Quenched free energy of a disordered Ising chain in a field

Ising spins ± sit on an infinite chain. A step adds a spin, with weight x if it equals the last one, times u if it is + or v if it is −. Steps are independently of type A with v = 3, B with v = 4 or C with v = 2, equally likely, and x = 3 and u = 2 throughout. Bound γ = lim ⟨ln Z⟩/N = −βf per step.

Bounds are rounded outwards (lower ones down, upper ones up), as are the least and greatest ratios below. Gaps come from the printed numbers.

The state is the last spin, + or −. From the old state (row) to the new (column), the transfer matrices are A = [6 3; 2 9], B = [6 4; 2 12] and C = [6 2; 2 6].

By Jensen, averaging Z itself bounds γ from above: (1/3)A + (1/3)B + (1/3)C = [6 3; 2 9] has the characteristic polynomial λ² − 15λ + 48 and top eigenvalue (15 + √33)/2 ≈ 10.3723, so γ ≤ 2.3392. Multiplying each type's matrix by some c > 0 only adds ⟨ln c⟩ to γ, but can improve this annealed bound (Morita). Annealing shifts the types' frequencies to 0.333, 0.418 and 0.249, and c = (6, 5, 8) counters that. It gives [114 54; 38 162]/3, with eigenvalue 46 + 2√73 ≈ 63.0880, and subtracting (1/3) ln 6 + (1/3) ln 5 + (1/3) ln 8 leaves γ ≤ 2.3177. Such weights on runs of 2 and 3 steps give 2.317465 and 2.317459. From below, ln Z is convex in the entries' logarithms, so each entry may be replaced by its geometric mean: [6 2.8845; 2 8.6535] has eigenvalue 10.0707, and γ ≥ 2.3096.

End the product of matrices with the column e = (2, 3), which doesn't change γ. A step M after the k steps W multiplies Z by a weighted mean of the ratios of WMe's components to We's, whatever came earlier. So the mean logarithms of the least and greatest ratio bound γ.
k = 0: Ae = (21, 31): 31/3 to 21/2; Be = (24, 40): 12 to 40/3; Ce = (18, 22): 22/3 to 9. So (1/3) ln(31/3) + (1/3) ln 12 + (1/3) ln(22/3) ≤ γ ≤ (1/3) ln(21/2) + (1/3) ln(40/3) + (1/3) ln 9, or 2.270 ≤ γ ≤ 2.380.
k = 1: AAe = (219, 321): 321/31 to 73/7; ABe = (264, 408): 88/7 to 408/31; ACe = (174, 234): 234/31 to 58/7; BAe = (250, 414): 207/20 to 125/12; BBe = (304, 528): 38/3 to 66/5; BCe = (196, 300): 15/2 to 49/6; CAe = (188, 228): 114/11 to 94/9; CBe = (224, 288): 112/9 to 144/11; CCe = (152, 168): 84/11 to 76/9. So 2.297 ≤ γ ≤ 2.346.
k = 2: AAAe = (2277, 3327): 10.364 to 759/73; AABe = (2808, 4200): 936/73 to 13.085; AACe = (1746, 2454): 818/107 to 582/73; ABAe = (2742, 4226): 10.357 to 457/44; ABBe = (3408, 5360): 142/11 to 670/51; ABCe = (2076, 3092): 773/102 to 173/22; ACAe = (1812, 2428): 10.376 to 302/29; ACBe = (2208, 3040): 368/29 to 12.992; ACCe = (1416, 1816): 908/117 to 236/29; BAAe = (2598, 4290): 715/69 to 10.392; BABe = (3216, 5424): 12.864 to 904/69; BACe = (1980, 3156): 526/69 to 198/25; BBAe = (3156, 5468): 10.356 to 789/76; BBBe = (3936, 6944): 246/19 to 434/33; BBCe = (2376, 3992): 499/66 to 297/38; BCAe = (2040, 3112): 778/75 to 510/49; BCBe = (2496, 3904): 624/49 to 976/75; BCCe = (1584, 2320): 116/15 to 396/49; CAAe = (1956, 2364): 197/19 to 489/47; CABe = (2400, 2976): 600/47 to 248/19; CACe = (1512, 1752): 146/19 to 378/47; CBAe = (2328, 2984): 373/36 to 291/28; CBBe = (2880, 3776): 90/7 to 118/9; CBCe = (1776, 2192): 137/18 to 111/14; CCAe = (1584, 1744): 218/21 to 198/19; CCBe = (1920, 2176): 240/19 to 272/21; CCCe = (1248, 1312): 164/21 to 156/19. The unrounded ratios give 2.308 ≤ γ ≤ 2.331.

Gaps are relative to the plain annealed bound's excess over the last row's midpoint, 0.0217.
k | sequences | γ ≥ | γ ≤ | gap | time
2 | 27 | 2.308 | 2.331 | 106% | <0.01 s
3 | 81 | 2.3133 | 2.3233 | 46% | <0.01 s
4 | 243 | 2.3156 | 2.3201 | 21% | <0.01 s
5 | 729 | 2.3166 | 2.3187 | 9.7% | <0.01 s
6 | 2,187 | 2.31708 | 2.31800 | 4.2% | 0.02 s
7 | 6,561 | 2.31728 | 2.31770 | 1.9% | 0.04 s
8 | 19,683 | 2.31738 | 2.31757 | 0.88% | 0.1 s
10 | 177,147 | 2.317441 | 2.317480 | 0.18% | 1 s

The periodic chain ABC = [372 444; 412 756] grows at 2.3133 per step, below γ. Long pure stretches, with eigenvalues (15 + √33)/2, 9 + √17 and 8, give 2.3310, above γ.